An image state outside a metal in a pressing field

The image charge is 1, so v = 0.25/z. In atomic units H = −½ d²/dz² + V on the continuum z > 0, with a hard wall at 0 and V = −v + 0.002z. Enclose E, the third level.

Bounds are rounded outwards (lower ones down, upper ones up), and coefficients so as to lower each tangent and raise the parabola; even an exact value may get a small safety margin. Gaps and percentages come from the printed numbers.

Since V ≥ −0.25/z, the Coulomb level with two nodes, n = 3, gives E ≥ −0.25²/(2·3²) = −1/288. V is convex in 1/z, so it lies above its tangent at z = 14, 0.05599 − 0.6421/z. Hence E ≥ 0.05599 − 0.6421²/(2·3²) ≥ 0.03308. V is concave in z², so it lies below the parabola 0.0067 + 0.00005376z² that touches at z = 23. Its frequency is ω = √0.00010752, so E ≤ 0.0067 + 5.5ω ≤ 0.06374.

Some values, each from the unrounded v:
z | V | tangent | parabola
0.6 | −0.415 | −1.01 | 0.00672
2 | −0.121 | −0.265 | 0.00692
5 | −0.0400 | −0.0724 | 0.00804
10 | −0.00500 | −0.00822 | 0.0121
20 | 0.0275 | 0.0239 | 0.0282
30 | 0.0517 | 0.0346 | 0.0551
50 | 0.0950 | 0.0431 | 0.141
100 | 0.198 | 0.0496 | 0.544

Temple's E ≥ ⟨H⟩ − variance/(ρ − ⟨H⟩) needs a floor ρ under all but three levels. The tangent at z = 18, with n = 4, gives 0.07199 − 0.8981²/(2·4²) ≥ 0.04678, which is below E. Counting nodes in a staircase below V gives ρ = 0.0674.

Lehmann's and Ritz's bounds from z (1 + (α − 0.25)z)exp(−αz), with a geometric sequence of α chosen afresh in each row. The moments (uncertified) are Ritz's, and the variance is that of the mixture with the highest Temple bound. Gaps are relative to the last ⟨v⟩.
functions | first α | ratio | ⟨z⟩ | ⟨v⟩ | variance | lower | upper | gap/⟨v⟩ | seconds, given the α
3 | 0.2 | 1.2 | 20.7 | 0.0269 | 1.6e-4 | 0.041 | 0.052 | 0.50 | 0.02
4 | 0.2 | 1.3 | 22.0 | 0.0206 | 4.5e-5 | 0.0477 | 0.0504 | 0.12 | 0.03
5 | 0.2 | 1.2 | 19.9 | 0.0230 | 5.2e-5 | 0.0480 | 0.0499 | 0.087 | 0.03
7 | 0.2 | 1.2 | 20.1 | 0.0218 | 1.5e-6 | 0.049071 | 0.049137 | 0.0030 | 0.03
10 | 0.1 | 1.2 | 20.0 | 0.0218 | 1.5e-6 | 0.049108 | 0.049126 | 8.3e-4 | 0.05
14 | 0.1 | 1.2 | 20.0 | 0.0218 | 1.6e-8 | 0.04912010 | 0.04912089 | 3.6e-5 | 0.07
19 | 0.1 | 1.2 | 20.0 | 0.0218 | 1.2e-9 | 0.049120779 | 0.049120835 | 2.6e-6 | 0.09

So 0.049120779 ≤ E ≤ 0.049120835. Half of the variance comes from z < 2.6 with three functions, and from z < 52 with 19. Relative to ⟨v⟩, the earlier lower bounds fall short of the best upper one by 241% (Coulomb) and 74% (tangent).

Varying the pressing field:
the pressing field | tangent | parabola | lower | upper
0.0007 | 0.01255 | 0.02938 | 0.019752 | 0.019753
0.0014 | 0.02421 | 0.04917 | 0.036538 | 0.036540
0.002 | 0.03308 | 0.06374 | 0.049120 | 0.049121
0.0028 | 0.04372 | 0.0812 | 0.064352 | 0.064354
0.0056 | 0.0754 | 0.1329 | 0.109971 | 0.109973